Free energy of a spin-1/2 Heisenberg cluster on a 3×4 patch of the triangular lattice

Quantum spins a, b, c, d, e, f, g, h, i, j, k, l of size 1/2 have H = ΣJ S·S′ = a·b + a·e + a·f + b·c + b·f + b·g + c·d + c·g + c·h + d·h + e·f + e·i + e·j + f·g + f·j + f·k + g·h + g·k + g·l + h·l + i·j + j·k + k·l. With ħ and Boltzmann's constant 1, bound F = −T ln Z at T = 1.

Bounds are rounded outwards (lower ones down, upper ones up), and the gaps between them come from the printed numbers.

There are 2¹² = 4096 states. With X = S(S + 1) = 3/4, the means mₙ of Hⁿ over them are m₁ = 0, m₂ = ΣJ²XX′/3 = (23×(3/4)²)/3 = 69/16 and, with twelve triangles, m₃ = (2/3)ΣΠ(JX) − ΣJ³XX′/6 = (2/3)(12×27/64) − (207/16)/6 = 39/32. Exact integer traces give the next ones as 12441/256, 10125/256, 3301245/4096, 9682449/8192.

Adding angular momenta, b·(a + c + f) ≥ −5/4, (a·e + a·f + e·f) ≥ −3/4, g·(b + c + f + h + k + l) ≥ −2, (c·d + c·h + d·h) ≥ −3/4, (e·i + e·j + i·j) ≥ −3/4, (f·j + f·k + j·k) ≥ −3/4 and l·(h + k) ≥ −1, so H ≥ −29/4. Parallel spins give the ceiling 23/4.

Z/4096 is the mean over the spectrum of φ(x) = exp(−x), whose derivatives alternate in sign. A Gauss, Radau or Lobatto rule replaces the spectrum by a few weighted nodes with the same first K moments. It fixes none, one or both of those two ends as nodes, and the others are the roots of an orthogonal polynomial. By Hermite's remainder it overestimates Z if it has a node at −29/4, and otherwise underestimates it.
K = 2: Radau gives (69/910) φ(−29/4) + (841/910) φ(69/116) ≈ 106.8 + 0.5, so F ≥ −12.994.
   Radau gives (23/26) φ(−3/4) + (3/26) φ(23/4) ≈ 1.873 + 0.0004, so F ≤ −8.945.
K = 3: Lobatto gives 0.034177 φ(−29/4) + 0.8909 φ(−123/598) + 0.07496 φ(23/4) ≈ 48.125 + 1.094 + 0.0002, so F ≥ −12.215.
   Gauss, from the roots of 368x² − 104x − 1587, gives 0.53394 φ(−1.9402) + 0.4661 φ(2.223) ≈ 3.716 + 0.050, so F ≤ −9.643.
K = 4: Radau, from the roots of 148080x² − 188624x − 551289, gives 0.010152 φ(−29/4) + 0.6319 φ(−1.395) + 0.3579 φ(2.669) ≈ 14.30 + 2.55 + 0.02, so F ≥ −11.144.
   Radau, from the roots of 79856x² + 93840x − 257073, gives 0.379595 φ(−2.47553) + 0.5905 φ(1.300) + 0.02987 φ(23/4) ≈ 4.513 + 0.161 + 0.0001, so F ≤ −9.859.
K = 5: Lobatto, from the roots of x² + 0.27420x − 3.4045, gives 0.0045982 φ(−29/4) + 0.475950 φ(−1.98732) + 0.4973 φ(1.713) + 0.02213 φ(23/4) ≈ 6.475 + 3.473 + 0.090 + 7×10⁻⁵, so F ≥ −10.625.
   Gauss, from the roots of x³ − 0.69332x² − 11.073x + 1.7712, gives 0.22488 φ(−3.0837) + 0.6102 φ(0.1587) + 0.1649 φ(3.618) ≈ 4.911 + 0.521 + 0.004, so F ≤ −10.010.
K = 6: Radau, from the roots of x³ − 1.919779x² − 9.510823x + 6.337192, gives 0.001778 φ(−29/4) + 0.309545 φ(−2.62438) + 0.5674 φ(0.6145) + 0.1213 φ(3.930) ≈ 2.504 + 4.270 + 0.307 + 0.002, so F ≥ −10.276.
   Radau, from the roots of x³ + 1.414x² − 8.597x − 5.013, gives 0.14737 φ(−3.4735) + 0.55453 φ(−0.55252) + 0.2855 φ(2.612) + 0.01263 φ(23/4) ≈ 4.753 + 0.964 + 0.021 + 4×10⁻⁵, so F ≤ −10.064.

Twenty traces took 33 s. Gaps are relative to −T ln 4096 − F, which is 1.78 at the last row's midpoint, and some odd K are skipped.
K | F ≥ | F ≤ | gap
6 | −10.276 | −10.064 | 12%
7 | −10.158 | −10.088 | 3.9%
8 | −10.117 | −10.097 | 1.1%
9 | −10.1048 | −10.0998 | 0.28%
10 | −10.1019 | −10.1006 | 0.073%
12 | −10.100973 | −10.100913 | 0.0034%
14 | −10.1009296 | −10.1009273 | 0.00013%
15 | −10.10092815 | −10.10092777 | 2.1×10⁻⁵%
For the lower bound at K = 6, the bond-by-bond floor −69/4 gives −13.958, and the floor −5.68 from a certified diagonalization gives −10.175.

The susceptibility has χT = tr M²e^(−H/T)/Z, with M = ΣSᶻ. The same rules bound that trace, on the spectrum weighted by M², and it is divided by the opposite bound on Z. The mean of M² over all states is ΣX/3 = 3, that of M²H is (2/9)ΣJXX′ = 23/8, and higher powers of H give 129/8, 5357/128, 59001/256, 1767763/2048. With K = 12:
T | F ≥ | F ≤ | χT ≥ | χT ≤
4 | −33.794 | −33.793 | 2.376 | 2.377
2 | −17.634 | −17.633 | 1.919 | 1.920
1 | −10.101 | −10.100 | 1.336 | 1.337
1/2 | −6.99 | −6.96 | 0.75 | 0.86
1/4 | −6.60 | −5.80 | 0.01 | 22.21